From D towards DQG, one inequality at a time: dialane (Al₂H₆) with Al1–H3 and Al1–H4 and Al2–H5 and Al2–H6 at 1.9 Å, (8e, 8o)

The model geometry is D2h, with these bond lengths in Å: Al1–H1, Al1–H2, Al2–H1, Al2–H2 1.74; Al1–H3, Al1–H4, Al2–H5, Al2–H6 1.58. Angles: Al2–H1–Al1 97°, H3–Al1–H1 109°. Dihedrals: Al2–H1–Al1–H2 0°, H3–Al1–H1–Al2 about 108°. From there Al1–H3, Al1–H4, Al2–H5 and Al2–H6 are set to 1.9 Å, the pieces moving rigidly. H is the Coulomb Hamiltonian of 8 electrons in the 8 natural orbitals of a ¹Ag CASSCF/def2-SVP solution, with 12 inner orbitals (4 ag, 1 b₂g, 1 b₃g, 3 b₁u, 2 b₂u, 1 b₃u) kept full. This finite model is defined by its integrals in double precision, and its lower bounds say nothing about the continuum.

Orbitals (D2h labels; main atomic weights):
1 (b₁u): σ(Al–H); H3/H4/H5/H6 1s 47%, Al 3s 39%
2 (ag): σ(Al–H); H3/H4/H5/H6 1s 57%, Al 3s 27%
3 (b₃u): σ(Al–H); H3/H4/H5/H6 1s 56%, Al 3p 43%
4 (b₂g): σ(Al–H); H3/H4/H5/H6 1s 63%, Al 3p 37%
5 (b₁u): σ*(Al–H); H3/H4/H5/H6 1s 52%, Al 3s 41%
6 (ag): σ*(Al–H); H3/H4/H5/H6 1s 42%, Al 3s 38%
7 (b₃u): σ*(Al–H); Al 3p 52%, H3/H4/H5/H6 1s 43%
8 (b₂g): σ*(Al–H); Al 3p 59%, H3/H4/H5/H6 1s 37%

The determinant Φ with occupations |22220000⟩ lies at −487.0730 hartree. E is H's lowest singlet eigenvalue, in millihartree (mEh) from there, and −E will be called the correlation energy. Starting from the D lower bound, how much does each short violated inequality of type Q or G buy?

Energy bounds are rounded outwards (lower ones down, upper ones up). The gaps and percentages that follow come from the printed numbers.

⟨H⟩ is linear in the one- and two-electron density matrices (the moments), so its minimum under conditions that every state obeys is a lower bound, here certified in interval arithmetic. The minimizing moments are called the optimum. With annihilators a, occupations n = a†a and their total N, ⟨B†B⟩ ≥ 0 for any linear combination B of monomials aa (D), a†a† (Q) or a†a (G). The moments are spin-invariant, and obey the sum rules ⟨X(N − 8)⟩ = ⟨XS_z⟩ = 0 for X = 1 or a†a.

Full CI (468 ¹Ag functions) gives a state Ψ with the leading weights |22220000⟩ 0.916, |22111100⟩ 0.010, |11221100⟩ 0.0066, |21211010⟩ 0.0063, |12121010⟩ 0.0051, |21120110⟩ 0.0048 and occupations 1.965, 1.960, 1.953, 1.948, 0.062, 0.050, 0.035, 0.027. Ψ proves E ≤ −78.950 and is numerically exact, so a lower bound's gap to that is its own slack. D gives E ≥ −2477.0, a gap of 3037% of the correlation energy, and DQG gives E ≥ −80.040 (1.4%, in 0.3 s). Each step below finds a few monomials that expose a violation in the last optimum, imposes the condition on all their combinations (a small block of its matrix), and minimizes again. Progress is given as a share of the way from D to DQG. Moments are uncertified, and those of the D optimum include the occupations 2.952, 2.993, 0.940, 0.959, 0.079, 0.039, 0.028, 0.009.

Step 1. The optimum violates G on orbitals 1, 2 [σ(Al–H)]. Take B₁ = a†₁↑a₂↓ and B₂ = a†₂↑a₁↓.
rounded mean of | Ψ | D
B₁†B₁ = (1−n₁↑)n₂↓ = n₂↓ − n₁↑n₂↓ | 0.013 | −0.689
B₂†B₂ = n₁↓(1−n₂↑) = n₁↓ − n₁↓n₂↑ | 0.015 | −0.709
B₁†B₂ = a†₂↓a₁↑a†₂↑a₁↓ = −a†₂↑a†₂↓a₁↓a₁↑ | −0.005 | 3.642
The last column's −0.709 for B₂ is already impossible, and the cross term makes it worse. For B = B₁ − B₂, ⟨B†B⟩ = −0.689 − 0.709 − 2×3.642 = −8.682, against 0.038 in Ψ. Then E ≥ −2439.1, up by 37.9, and 1.6% of the way.

Step 2. The optimum violates G on orbitals 1, 2, 3, 4 [σ(Al–H)]. Take B₁ = a†₁↑a₄↓ and B₂ = a†₂↑a₃↓.
rounded mean of | Ψ | after step 1
B₁†B₁ = (1−n₁↑)n₄↓ = n₄↓ − n₁↑n₄↓ | 0.013 | −0.205
B₂†B₂ = (1−n₂↑)n₃↓ = n₃↓ − n₂↑n₃↓ | 0.015 | −0.208
B₁†B₂ = a†₄↓a₁↑a†₂↑a₃↓ = −a†₂↑a†₄↓a₃↓a₁↑ | 0.005 | −2.004
The last column's −0.208 for B₂ is already impossible, and the cross term makes it worse. For B = B₁ + B₂, ⟨B†B⟩ = −0.205 − 0.208 − 2×2.004 = −4.421, against 0.038 in Ψ. Then E ≥ −2275.9, up by 163.2, and 8.4% of the way.

Step 3. The optimum violates G on orbitals 3, 4 [σ(Al–H)]. Take B₁ = a†₃↑a₄↓ and B₂ = a†₄↑a₃↓.
rounded mean of | Ψ | after step 2
B₁†B₁ = (1−n₃↑)n₄↓ = n₄↓ − n₃↑n₄↓ | 0.016 | −0.231
B₂†B₂ = n₃↓(1−n₄↑) = n₃↓ − n₃↓n₄↑ | 0.018 | −0.283
B₁†B₂ = a†₄↓a₃↑a†₄↑a₃↓ = −a†₄↑a†₄↓a₃↓a₃↑ | −0.007 | 2.436
The last column's −0.283 for B₂ is already impossible, and the cross term makes it worse. For B = B₁ − B₂, ⟨B†B⟩ = −0.231 − 0.283 − 2×2.436 = −5.386, against 0.048 in Ψ. Then E ≥ −2159.4, up by 116.5, and 13% of the way.

Step 4. The optimum violates G on orbitals 2, 3 [σ(Al–H)]. Take B₁ = a†₂↑a₃↑ and B₂ = a†₃↓a₂↓.
rounded mean of | Ψ | after step 3
B₁†B₁ = (1−n₂↑)n₃↑ = n₃↑ − n₂↑n₃↑ | 0.019 | −0.914
B₂†B₂ = n₂↓(1−n₃↓) = n₂↓ − n₂↓n₃↓ | 0.023 | −0.920
B₁†B₂ = a†₃↑a₂↑a†₃↓a₂↓ = a†₃↑a†₃↓a₂↓a₂↑ | 0.006 | −2.220
The last column's −0.920 for B₂ is already impossible, and the cross term makes it worse. For B = B₁ + B₂, ⟨B†B⟩ = −0.914 − 0.920 − 2×2.220 = −6.274, against 0.054 in Ψ. Then E ≥ −2081.9, up by 77.5, and 16% of the way.

Step 5. The optimum violates G on orbitals 1, 2, 3, 4 [σ(Al–H)]. Take B₁ = a†₂↑a₃↑ and B₂ = a†₄↑a₁↑.
rounded mean of | Ψ | after step 4
B₁†B₁ = (1−n₂↑)n₃↑ = n₃↑ − n₂↑n₃↑ | 0.019 | 0.140
B₂†B₂ = n₁↑(1−n₄↑) = n₁↑ − n₁↑n₄↑ | 0.025 | 0.072
B₁†B₂ = a†₃↑a₂↑a†₄↑a₁↑ = −a†₃↑a†₄↑a₂↑a₁↑ | 0.000 | 1.888
In the last column the cross term's size exceeds the Cauchy–Schwarz limit √(0.140×0.072) = 0.100. For B = B₁ − B₂, ⟨B†B⟩ = 0.140 + 0.072 − 2×1.888 = −3.564, against 0.044 in Ψ. Then E ≥ −1961.4, up by 120.5, and 22% of the way.

Step 6. The optimum violates G on orbitals 3, 4 [σ(Al–H)]. For B = a†₄↑a₃↑, B†B = n₃↑(1−n₄↑) = n₃↑ − n₃↑n₄↑ has the mean 0.025 in Ψ, but −0.975 in that optimum. Then E ≥ −1897.8, up by 63.6, and 24% of the way.

Step 7. The optimum violates G on orbital 1 [σ(Al–H)]. For B = a†₁↑a₁↓, B†B = (1−n₁↑)n₁↓ = n₁↓ − n₁↑n₁↓ has the mean 0.013 in Ψ, but −1.409 in that optimum. Then E ≥ −1808.0, up by 89.8, and 28% of the way.

Step 8. The optimum violates G on orbital 4 [σ(Al–H)]. For B = a†₄↑a₄↓, B†B = (1−n₄↑)n₄↓ = n₄↓ − n₄↑n₄↓ has the mean 0.017 in Ψ, but −0.621 in that optimum. Then E ≥ −1794.4, up by 13.6, and 28% of the way.

Step 9. The optimum violates G on orbitals 1, 2, 3, 4 [σ(Al–H)]. Take B₁ = a†₂↑a₁↓ and B₂ = a†₃↑a₄↓.
rounded mean of | Ψ | after step 8
B₁†B₁ = n₁↓(1−n₂↑) = n₁↓ − n₁↓n₂↑ | 0.015 | 0.428
B₂†B₂ = (1−n₃↑)n₄↓ = n₄↓ − n₃↑n₄↓ | 0.016 | 0.227
B₁†B₂ = a†₁↓a₂↑a†₃↑a₄↓ = a†₁↓a†₃↑a₄↓a₂↑ | 0.005 | −1.307
In the last column the cross term's size exceeds the Cauchy–Schwarz limit √(0.428×0.227) = 0.312. For B = B₁ + B₂, ⟨B†B⟩ = 0.428 + 0.227 − 2×1.307 = −1.959, against 0.041 in Ψ. Then E ≥ −1740.7, up by 53.7, and 31% of the way.

Step 10. The optimum violates G on orbital 3 [σ(Al–H)]. For B = a†₃↑a₃↓, B†B = (1−n₃↑)n₃↓ = n₃↓ − n₃↑n₃↓ has the mean 0.016 in Ψ, but −0.674 in that optimum. Then E ≥ −1713.5, up by 27.2, and 32% of the way.

Some later steps, taken in the same way:
step | type | the block's lowest eigenvalue | E ≥ | of the way | gap over −E
15 | G | −0.49 | −1368.0 | 46% | 1633%
20 | G | −0.56 | −1286.0 | 50% | 1529%
30 | G | −0.24 | −1102.4 | 57% | 1296%
40 | G | −0.25 | −1009.6 | 61% | 1179%

At step 10, withdrawing the block of step 1, 2, 3, 4, 5, 6, 7, 8, 9 or 10 would cost 70.8, 470.8, 21.8, 40.6, 51.2, 47.7, 48.3, 44.5, 71.6 or 27.2 mEh. After step 40, the whole matrices still have an eigenvalue of −0.73 in Q and −2.8 in G.